The order of the low levels of NB¹⁰⁺ at R = 1.25 bohr

Two electrons move in the continuum around fixed nuclei: N and B are a distance R apart, where R = 1.25. In atomic units Ĥ = h₁ + h₂ + 1/r₁₂, with h = −∇²/2 − 7/r_N − 5/r_B. Energies omit the nuclear repulsion, 35/1.25 = 28. The point group is C∞v, of whose rotations about the z axis only multiples of 45° are used to sort the states. Levels are numbered 1¹Σ⁺, 2¹Σ⁺, … in each sector. How much of their order can be proved?

Bounds are rounded outwards (lower ones down, upper ones up). Gaps come from the printed numbers.

The states of h below −3.23 are counted by the eigenvalues above 1 of its Birman–Schwinger kernel. Expanding that in 1300 Sturmians, with a bound on the rest, shows that eigenvalue number 32 is at most 0.983, so there are only 31: 11×σ + 6×π + 3×δ + φ. Gaussian orbitals |i⟩ approximate those, and 2×π + 4×σ more allow for correlation. Bounds on their residuals prove h ≥ Σ eᵢ|i⟩⟨i| − 3.23(1 − P), where P projects on all 39. These are the main ones used below, with their radius about the centre of charge, their mean inverse distance from each kind of centre (which shows where they sit) and their e:

orbital | √⟨r²⟩ | ⟨1/r_N⟩ | ⟨1/r_B⟩ | e
1σ | 0.571 | 7.00 | 0.80 | −28.527
2σ | 0.776 | 0.83 | 4.94 | −18.209
3σ | 0.652 | 1.79 | 1.49 | −11.107
1π | 0.839 | 1.70 | 0.89 | −10.090
4σ | 1.1 | 1.83 | 0.62 | −9.120
2π | 1.1 | 1.01 | 1.34 | −7.770
5σ | 1.4 | 0.67 | 1.36 | −7.093

Without repulsion a configuration has its bare energy, the sum of its e. A state with an electron outside P is only known to lie above −28.527 − 3.23 = −31.757, a ceiling on every bound from these orbitals. Bazley's projection restores part of the repulsion: by Cauchy–Schwarz, 1/r₁₂ is at least the operator that is (Q r₁₂ Q)⁻¹ on a set Q of configurations and 0 elsewhere, so that replacement lowers every level. Here Q holds all 1521 products, and the true Ĥ in the same space gives upper bounds (14 s). Each gap is relative to the level's distance below the one-electron ion at −28.510.

level | leading configuration (uncertified) | its bare energy | lower | upper | gap
1¹Σ⁺ | (1σ)² over 99% | −28.527 − 28.527 = −57.054 | −53.273 | −52.788 | 2.0%
1³Σ⁺ | 1σ 2σ over 99% | −28.527 − 18.209 = −46.736 | −45.908 | −45.862 | 0.27%
2¹Σ⁺ | 1σ 2σ over 99% | −28.527 − 18.209 = −46.736 | −45.904 | −45.855 | 0.28%
2³Σ⁺ | 1σ 3σ 99% | −28.527 − 11.107 = −39.634 | −38.220 | −38.166 | 0.56%
3¹Σ⁺ | 1σ 3σ 98% | −28.527 − 11.107 = −39.634 | −38.044 | −37.916 | 1.4%
1³Π | 1σ 1π 96% | −28.527 − 10.090 = −38.617 | −37.203 | −37.145 | 0.67%
1¹Π | 1σ 1π 94% | −28.527 − 10.090 = −38.617 | −37.105 | −37.007 | 1.2%
3³Σ⁺ | 1σ 4σ 98% | −28.527 − 9.120 = −37.647 | −36.251 | −36.190 | 0.79%
4¹Σ⁺ | 1σ 4σ 96% | −28.527 − 9.120 = −37.647 | −36.093 | −35.955 | 1.9%
2³Π | 1σ 2π 96% | −28.527 − 7.770 = −36.297 | −35.354 | −35.294 | 0.88%
2¹Π | 1σ 2π 93% | −28.527 − 7.770 = −36.297 | −35.304 | −35.213 | 1.4%
4³Σ⁺ | 1σ 5σ 98% | −28.527 − 7.093 = −35.620 | −34.984 | −34.951 | 0.51%
5¹Σ⁺ | 1σ 5σ 97% | −28.527 − 7.093 = −35.620 | −34.973 | −34.933 | 0.62%

The same calculation puts every other level at −33.737 or above, so exactly 5·1 + 2·2 + 4·3 + 2·6 = 33 states lie lower, counting each level's spin and spatial degeneracy. The proved order is 1¹Σ⁺ < {1³Σ⁺, 2¹Σ⁺} < 2³Σ⁺ < 3¹Σ⁺ < 1³Π < 1¹Π < 3³Σ⁺ < 4¹Σ⁺ < {2³Π, 2¹Π} < {4³Σ⁺, 5¹Σ⁺}, with overlapping enclosures in braces.

Separate Temple–Lehmann bounds with correlated Gaussians narrow 1¹Σ⁺ to [−52.808721, −52.8086760], 1³Σ⁺ to [−45.864902, −45.864674], 2¹Σ⁺ to [−45.85857, −45.85843] and 1³Π to [−37.15432, −37.15207]. That sharpens the order to 1¹Σ⁺ < 1³Σ⁺ < 2¹Σ⁺ < 2³Σ⁺ < 3¹Σ⁺ < 1³Π < 1¹Π < 3³Σ⁺ < 4¹Σ⁺ < {2³Π, 2¹Π} < {4³Σ⁺, 5¹Σ⁺}.

Where one configuration makes up at least half of both a triplet and a singlet of the same symmetry, the best of these enclosures test Hund's rule. The means are those of the pure configuration in each spin:

configuration | levels | ⟨r₁₂⟩ | ⟨1/r₁₂⟩ | singlet − triplet | lower level
1σ 2σ | 1³Σ⁺, 2¹Σ⁺ | 1.26, 1.26 | 0.833, 0.840 | [0.006104, 0.006472] | triplet
1σ 3σ | 2³Σ⁺, 3¹Σ⁺ | 0.811, 0.780 | 1.49, 1.78 | [0.122, 0.304] | triplet
1σ 1π | 1³Π, 1¹Π | 0.792, 0.756 | 1.54, 1.76 | [0.04707, 0.14732] | triplet
1σ 4σ | 3³Σ⁺, 4¹Σ⁺ | 0.810, 0.786 | 1.48, 1.78 | [0.097, 0.296] | triplet
1σ 2π | 2³Π, 2¹Π | 1.27, 1.26 | 0.966, 1.03 | [−0.010, 0.141] | undecided
1σ 5σ | 4³Σ⁺, 5¹Σ⁺ | 1.71, 1.71 | 0.658, 0.671 | [−0.022, 0.051] | undecided